Quantum free energy of a sextic double well at T = 1/2

With ħ and Boltzmann's constant 1, H = p²/2 + V on the whole line, and V = (1/4)x⁶ − x². Bound F = −T ln Z, where Z = tr e^(−H/T).

Bounds are rounded outwards (lower ones down, upper ones up), and the gaps between them come from the printed numbers, unless stated otherwise.

Take a Gaussian state centred at 0 with variances 2/5 in x and 4/5 in p. By Wick, ⟨x⁶⟩ = 24/25 and ⟨x²⟩ = 2/5, so ⟨H⟩ = 2/5 + 6/25 − 2/5 = 6/25. The variances' product is (n + ½)² = 8/25, and that Bose occupation n gives the entropy S = (n + 1)ln(n + 1) − n ln n ≈ 0.2467. Any state has ⟨H⟩ − TS ≥ F (Gibbs–Bogoliubov), so F ≤ 0.1167.

Oscillator states |n⟩ of frequency 7/5 have ⟨H⟩ ≈ 0.22777n³ + 0.34165n² + 0.44125n + 0.16368, whose lowest values are 0.164, 1.174, 4.235, 10.712, 21.972. By Peierls's inequality their Boltzmann factors sum to at most Z, so all those with n ≤ 39 together give F ≤ 0.1014.

From below, V = (47/196)x² − 729/686 + P with P = ((1/4)x² + 9/14)(x² − 9/7)² ≥ 0. Dropping P lowers every level, and leaves a harmonic well with floor −729/686 and ω² = 47/98. The floor plus T ln(2 sinh(ω/2T)), about −1.0627 + 0.2022, gives F ≥ −0.8605.

Golden–Thompson, tr e^(A+B) ≤ tr e^A e^B, puts F above its classical value: Z ≤ √(T/2π) ∫e^(−V/T). The first factor is 0.282095, and interval arithmetic puts the integral at most 7.1241, so F ≥ −0.3490. Keeping ω²x²/2 with the kinetic energy, for ω = 3/4, Mehler's kernel gives Z ≤ √(ω/(2π sinh(ω/T))) ∫exp((κx² − V)/T) with κ = ω²/2 − Tω tanh(ω/2T) ≈ 0.04307. The first factor is 0.23677, and with κ unrounded the integral is at most 7.6924, so F ≥ −0.2998.

Jensen's inequality for paths about their centroid (Feynman–Hibbs) smears V with variance 1/(12T) = 1/6 into (1/4)x⁶ + (5/8)x⁴ − (11/16)x² − 43/288. The same formula then bounds Z from below, with an integral of at least 3.3435, so F ≤ 0.0293. Binding paths to their centroid with frequency ω = 2 (Feynman–Kleinert) cuts the variance to v = (T/ω²)(u coth u − 1) ≈ 0.13433, where u = ω/2T, and adds T ln(sinh u/u) − ω²v/2 ≈ 0.02895. The potential is then about 0.25x⁶ + 0.5037x⁴ − 0.7970x² − 0.09629. Unrounded, it gives an integral of at least 3.55414, so F ≤ −0.0013.

Another split, picked for its gap in a larger basis, is V = (37/12)x² − 343/54 + P with P = ((1/4)x² + 7/6)(x² − 7/3)². Now keep P, and let Π project on the harmonic well's lowest states. The levels of ΠHΠ bound F from above. Replacing P by the smaller PΠ(ΠPΠ)⁻¹ΠP (Bazley–Fox) bounds it from below, and changes only finitely many harmonic levels, so the rest sum exactly. Gaps are relative to the estimated mean energy above V's minimum, Δ ≈ 0.946.
states | F ≥ | F ≤ | gap/Δ | time
2 | −0.846 | 0.390 | 131% | <0.01 s
4 | −0.067 | −0.017 | 5.3% | <0.01 s
6 | −0.062 | −0.034 | 3.0% | <0.01 s
8 | −0.0538 | −0.0509 | 0.31% | <0.01 s
12 | −0.05299 | −0.05267 | 0.034% | <0.01 s
16 | −0.052875 | −0.052835 | 0.0042% | <0.01 s
24 | −0.0528653 | −0.0528648 | 5.3×10⁻⁵% | <0.01 s
With 8 states the first levels lie in [0.033, 0.036], [0.874, 0.882], [2.70, 2.75], [4.97, 5.02], [7.47, 8.15]. With the first split, 12 states would leave an unrounded gap of 8.8% of Δ.

These are the bounds on F over a range of temperatures, with each simple method's parameters chosen anew.
T | harmonic: F ≥ | classical: F ≥ | Mehler: F ≥ | 24 states | Gaussian: F ≤ | Peierls: F ≤ | Hibbs: F ≤ | Kleinert: F ≤
2 | −2.727 | −1.537 | −1.489 | [−1.382, −1.381] | −0.944 | −1.116 | −1.372 | −1.374
1 | −1.361 | −0.590 | −0.542 | [−0.376, −0.375] | −0.108 | −0.179 | −0.345 | −0.354
1/2 | −0.861 | −0.349 | −0.300 | [−0.053, −0.052] | 0.117 | 0.102 | 0.030 | −0.001
1/4 | −0.706 | −0.370 | −0.325 | [0.025, 0.026] | 0.153 | 0.151 | 0.199 | 0.119
1/8 | −0.670 | −0.474 | −0.425 | [0.033, 0.034] | 0.153 | 0.153 | 0.837 | 0.148